Extinction rate of a population with one-way infection and death by crowding

Each site of an infinite chain is empty (0) or holds a particle (1). Strings of adjacent sites change as follows:
1 → 0 at rate 1
10 → 11 at rate 0.75
111 → 101 at rate 1
Bound the gap α above the empty state: the supremum of the rates at which the mean particle number decays exponentially from every finite start.

Bounds are rounded outwards (lower ones down, upper ones up). Percentages come from the printed bounds.

Let [w] count the occurrences of a pattern w, with * for any site, and let a prime denote the expected rate of change. Empty sites can be eliminated, as in [10] = [1] − [11]. Then
[1]′ = −0.25[1] − 0.75[11] − [111]
[11]′ = 0.75[1] − 2.75[11] + 0.75[1*1] − 2.75[111]
[1*1]′ = 0.75[11] − 2[1*1] − 0.75[111] + 0.75[1**1] − 0.75[11*1] − 2[1111]
[111]′ = 0.75[11] + 0.75[1*1] − 5.5[111] + 0.75[1*11] − 2.75[1111]

Lower bounds. These equations need not close. It is enough to find a combination F, at least a multiple of the particle number, with F′ ≤ −γF in every finite configuration; then α ≥ γ.
- F = [1] has F′ = −0.25[1] − 0.75[11] − [111]. On the configurations 1, 11, 101, 111, 1001, 1011, 1101, 1111, −F′/F is 0.25, 0.63, 0.25, 1.08, 0.25, 0.50, 0.50, 1.31. In general −F′ − 0.25F = 0.75[11] + [111] ≥ 0, so α ≥ 0.25.
- F = 3[1] − [11] = 2[1] + [01] has F′ = −1.5[1] + 0.5[11] − 0.75[1*1] − 0.25[111]. On the configurations 1, 11, 101, 111, 1001, 1011, 1101, 1111, −F′/F is 0.50, 0.50, 0.63, 0.64, 0.50, 0.59, 0.59, 0.72. In general −F′ − 0.5F = 0.75[101] + [111] ≥ 0, so α ≥ 0.5.
- F = 20[1] − 7[11] − 3[1*1] + [111] = 11[1] + 6[01] + 3[001] + 2[011] has F′ = −10.25[1] + 2.75[11] + 1.5[1*1] − 4[111] − 2.25[1**1] + 0.75[1*11] + 2.25[11*1] + 3.25[1111]. On the configurations 1, 11, 101, 111, 1001, 1011, 1101, 1111, −F′/F is 0.51, 0.54, 0.51, 0.63, 0.57, 0.56, 0.53, 0.61. In general −F′ − 0.51F = 0.05[1] + 0.34[11] + 0.48[011] + 0.03[101] + 4[0111] + 2.25[1001] + 1.5[1011] ≥ 0, so α ≥ 0.51.

Upper bounds. Ending the process once its particles span more than 3 sites only speeds the decay. The shapes 1, 11, 101, 111 then have the generator G = [[−1.75,0.75,0,0], [2,−2.75,0,0.75], [2,0,−3.5,0.75], [0,2,2,−4.75]]. The vector f = (37, 52, 38, 44) has −Gf = (25.75, 36, 26, 29) ≤ 0.696f, so α ≤ 0.696. Widths 2, 4, 6, 9, 12 with f optimized give 0.928, 0.606, 0.554, 0.5417, 0.54063 (the last in 4 s).

An F with F′ ≥ −γF likewise gives α ≤ γ. Linear programs over the patterns up to each length, verified in integers, give:
length | α ≥ | α ≤ | seconds
1 | 0.250 | 2.00 | 0.2
2 | 0.500 | 0.810 | 0.2
3 | 0.526 | 0.630 | 0.2
4 | 0.5391 | 0.572 | 0.2
5 | 0.54035 | 0.553 | 0.3
6 | 0.54049 | 0.5456 | 0.7
8 | 0.54052 | 0.54145 | 14

So 0.54052 ≤ α ≤ 0.54063, a width of 0.020% of the upper bound. Counts of single sites reach 46% of the upper bound.